Do 6fσ and 6hφ cross in Li²⁺ beside an antiproton?

An electron in ℝ³ has H = −½Δ − 3/r_A + 1/r_B in atomic units, with A and B fixed R apart. In ξ = (r_A+r_B)/R and η = (r_B−r_A)/R, the level 6fσ has axial angular momentum m = 0, 2 nodes in ξ and 3 nodes in η, and 6hφ has m = 3, no node in ξ and 2 nodes in η (the names are those of the united atom). Are their energies E(R) ever equal?

Bounds are rounded outwards (lower ones down, upper ones up). The column "apart by at least" and the percentage come from the printed bounds.

6fσ starts from charge 2's 6f as −1/18 + 0.0003527R². At large R, 6fσ becomes A's n = 6 parabolic state with n₁ = 2, n₂ = 3, at −1/8. There it is about −1/8 + 1/R + 3/R².
6hφ starts from charge 2's 6h as −1/18 + (8.633×10⁻⁶)R². At large R, 6hφ becomes A's n = 6 parabolic state with n₁ = 0, n₂ = 2, at −1/8. There it is about −1/8 + 1/R + 6/R².
These series put 6hφ lower at small R and 6fσ lower at large R.

With E = −2p²/R², 2r_Ar_B(H−E) is the sum of X = −∂(ξ²−1)∂ + m²/(ξ²−1) + p²(ξ²−1) − 2Rξ on ξ > 1 and Y = −∂(1−η²)∂ + m²/(1−η²) + p²(1−η²) − 4Rη on |η| < 1. 6hφ pairs X's lowest eigenvalue α with Y's third β, and 6fσ the third with the fourth. As α + β grows with p and vanishes at the level, a level is above a trial energy exactly when its α + β > 0 there. On Laguerre and Legendre series, X and Y are diagonal plus a sum of squares. Dropping the squares beyond a cut gives exact floors under α and β, and zeroing the coefficients beyond it gives ceilings.
At R = 9 and p = 1.5, 6hφ has α ≤ −31.5 and β ≤ 30.4, so α + β ≤ −1.1; 6fσ has α ≥ −16.8 and β ≥ 17.5, so α + β ≥ 0.7. So 6hφ < −2(1.5/9)² < 6fσ.
At R = 15 and p = 2.75, 6hφ has α ≥ −28.1 and β ≥ 29.0, so α + β ≥ 0.9; 6fσ has α ≤ −15.8 and β ≤ 14.9, so α + β ≤ −0.9. So 6fσ < −2(2.75/15)² < 6hφ.
Hence they cross between 9 and 15. At 15, cuts at N Laguerre and L Legendre terms give:
N | L | 6fσ | 6hφ | apart by at least | time
4 | 5 | [−0.221, −0.011] | [−0.126, −0.053] | overlap | 10 ms
4 | 7 | [−0.139, −0.048] | [−0.077, −0.064] | overlap | 10 ms
4 | 9 | [−0.0771, −0.0661] | [−0.0654, −0.0651] | 0.0007 | 10 ms
4 | 11 | [−0.0702, −0.0688] | [−0.0652, −0.0651] | 0.0036 | 20 ms
5 | 13 | [−0.06942, −0.06941] | [−0.06520, −0.06519] | 0.00421 | 10 ms

Bisecting [9, 15], with cuts that enclose each level to 1/30 of their difference before rounding:
R | 6hφ | 6fσ | lower | N, L (each the larger of the two levels')
12 | [−0.0608, −0.0607] | [−0.0625, −0.0623] | 6fσ | 5, 12
10 | [−0.0585, −0.0584] | [−0.0566, −0.0565] | 6hφ | 6, 11
11 | [−0.05950, −0.05949] | [−0.05963, −0.05962] | 6fσ | 6, 12
10.5 | [−0.05895, −0.05893] | [−0.05815, −0.05812] | 6hφ | 6, 11
10.8 | [−0.05928, −0.05926] | [−0.05904, −0.05903] | 6hφ | 6, 12
10.9 | [−0.059382, −0.059380] | [−0.059335, −0.059332] | 6hφ | 6, 12
10.95 | [−0.059438, −0.059437] | [−0.059480, −0.059479] | 6fσ | 6, 13
10.92 | [−0.059404, −0.059403] | [−0.059392, −0.059391] | 6hφ | 6, 13
A crossing lies in [10.92, 10.95], a range of 0.27%. The product RE falls as R grows, by the virial theorem, so the energy there is between 10.95×(−0.059438)/10.92 ≥ −0.05961 and 10.92×(−0.059403)/10.95 ≤ −0.05924, using long cuts for 6hφ's floor at 10.95 and its ceiling at 10.92.

There, uncertified, 6hφ has kinetic energy 0.0719, ⟨ξ⟩ = 3.00 and ⟨η⟩ = 0.19 in its eigenfunctions of X and Y, and 6fσ has 0.0915, 2.16 and 0.24, so the slopes differ by 0.0196/10.9 ≈ 0.0018.

Since RE falls, on a stretch [x, y] the difference 6hφ − 6fσ is at least (y × 6hφ's floor at y − x × 6fσ's ceiling at x)/y:
on [24.28, 25], (24.28×0.0851 − 25×0.0818)/25 ≥ 0.000849;
on [23.56, 24.28], (23.56×0.0841 − 24.28×0.0808)/24.28 ≥ 0.000806;
on [22.83, 23.56], (22.83×0.0831 − 23.56×0.0797)/23.56 ≥ 0.000825;
on [22.1, 22.83], (22.1×0.082 − 22.83×0.0785)/22.83 ≥ 0.000878;
on [21.37, 22.1], (21.37×0.0809 − 22.1×0.0774)/22.1 ≥ 0.000827;
on [20.65, 21.37], (20.65×0.0798 − 21.37×0.0762)/21.37 ≥ 0.000911;
on [19.93, 20.65], (19.93×0.0786 − 20.65×0.075)/20.65 ≥ 0.000859;
on [15, 15.41], (15×0.0694 − 15.41×0.0659)/15.41 ≥ 0.00165.
With 7 more such stretches, not shown, that excludes a crossing from 15 to 25.